A conformal image of the disc, of degree 13 and with twofold symmetry

The region is the image of |z| < 1 under f = z + z³/3 + z⁵/5 + z⁷/7 + z⁹/9 + z¹¹/11 + 2z¹³/39. Bound the lowest eigenvalue λ of the continuum −∇² with a hard wall.

Bounds are rounded outwards (lower ones down, upper ones up). Gaps and percentages come from the printed bounds.

Here f′ = 1 + z² + z⁴ + z⁶ + z⁸ + z¹⁰ + 2z¹²/3. As (1 − z²)f′ = 1 − z¹²/3 − 2z¹⁴/3 has a positive real part, f is close-to-convex and so one-to-one (Kaplan). Pulled back to the disc, with z = r exp(iθ), the problem is −∇²ψ = λ|f′|²ψ. The area is π(1 + 1/3 + 1/5 + 1/7 + 1/9 + 1/11 + 4/117) ≤ 1.91240π, so with j = 2.4048255…, Faber–Krahn gives λ ≥ j²/1.91240 ≥ 3.024. The trial state 1 − r² gives λ ≤ 1/(1/6 + 1/60 + 1/210 + 1/504 + 1/990 + 1/1716 + 2/12285) ≤ 5.213. The torsion function solves −∇²w₁ = |f′|² term by term:

source | term of w₁ | ∫source×w₁/π
1 | (1 − r²)/4 | 0.163913
r⁴ | (1 − r⁶)/36 | 0.030228
r⁸ | (1 − r¹⁰)/100 | 0.012788
r¹² | (1 − r¹⁴)/196 | 0.007104
r¹⁶ | (1 − r¹⁸)/324 | 0.004535
r²⁰ | (1 − r²²)/484 | 0.003152
4r²⁴/9 | (1 − r²⁶)/1521 | 0.001031
2r² × cos 2θ | (r² − r⁴)/6 × cos 2θ | 0.026146
2r⁶ × cos 2θ | (r² − r⁸)/30 × cos 2θ | 0.011380
2r¹⁰ × cos 2θ | (r² − r¹²)/70 × cos 2θ | 0.006431
2r¹⁴ × cos 2θ | (r² − r¹⁶)/126 × cos 2θ | 0.004154
2r¹⁸ × cos 2θ | (r² − r²⁰)/198 × cos 2θ | 0.002911
4r²²/3 × cos 2θ | (r² − r²⁴)/429 × cos 2θ | 0.001438
2r⁴ × cos 4θ | (r⁴ − r⁶)/10 × cos 4θ | 0.007354
2r⁸ × cos 4θ | (r⁴ − r¹⁰)/42 × cos 4θ | 0.004160
2r¹² × cos 4θ | (r⁴ − r¹⁴)/90 × cos 4θ | 0.002687
2r¹⁶ × cos 4θ | (r⁴ − r¹⁸)/154 × cos 4θ | 0.001883
4r²⁰/3 × cos 4θ | (r⁴ − r²²)/351 × cos 4θ | 0.000930
2r⁶ × cos 6θ | (r⁶ − r⁸)/14 × cos 6θ | 0.002872
2r¹⁰ × cos 6θ | (r⁶ − r¹²)/54 × cos 6θ | 0.001847
2r¹⁴ × cos 6θ | (r⁶ − r¹⁶)/110 × cos 6θ | 0.001290
4r¹⁸/3 × cos 6θ | (r⁶ − r²⁰)/273 × cos 6θ | 0.000635
2r⁸ × cos 8θ | (r⁸ − r¹⁰)/18 × cos 8θ | 0.001242
2r¹² × cos 8θ | (r⁸ − r¹⁴)/66 × cos 8θ | 0.000862
4r¹⁶/3 × cos 8θ | (r⁸ − r¹⁸)/195 × cos 8θ | 0.000422
2r¹⁰ × cos 10θ | (r¹⁰ − r¹²)/22 × cos 10θ | 0.000511
4r¹⁴/3 × cos 10θ | (r¹⁰ − r¹⁶)/117 × cos 10θ | 0.000249
4r¹²/3 × cos 12θ | (r¹² − r¹⁴)/39 × cos 12θ | 0.000094

The last column adds up to m₁ ≤ 0.30225. The disc with the same torsional rigidity πm₁ has a lower level (Kohler-Jobin), so λ ≥ j²/√(8m₁) ≥ 3.7191. Iterate −∇²wₙ₊₁ = |f′|²wₙ exactly, with mₙ = ∫|f′|²wₙ/π and m₀ = area/π. Then wₙ has the energy m₂ₙ₋₁/m₂ₙ, an upper bound, and the variance m₂ₙ₋₂/m₂ₙ − (m₂ₙ₋₁/m₂ₙ)². From below, Payne–Rayner's (∫ψ)² ≥ (4π/λ)∫ψ² gives λ²ⁿ⁺¹ ≥ 4/m₂ₙ, and Temple can use λ₂ ≥ 6.04, twice Faber–Krahn's bound (Krahn–Szegő).

n | m₂ₙ₋₁ | m₂ₙ | variance | Payne–Rayner | Temple | upper | Temple's gap/upper | time so far
1 | 0.30225 | 0.062888 | 7.31 | 3.9917 | no bound | 4.807 | – | 8 ms
2 | 0.013529 | 0.0029351 | 0.18 | 4.2353 | 4.483 | 4.6094 | 2.7% | 60 ms
3 | 0.00063872 | 0.00013917 | 0.027 | 4.3344 | 4.571 | 4.590 | 0.41% | 0.2 s

The best mixtures of the first two, three and four iterates put λ in [4.513, 4.597], [4.5808, 4.5850] and [4.584743, 4.584773]. Against the last upper bound, Faber–Krahn is 34% too low, and Kohler-Jobin 19%.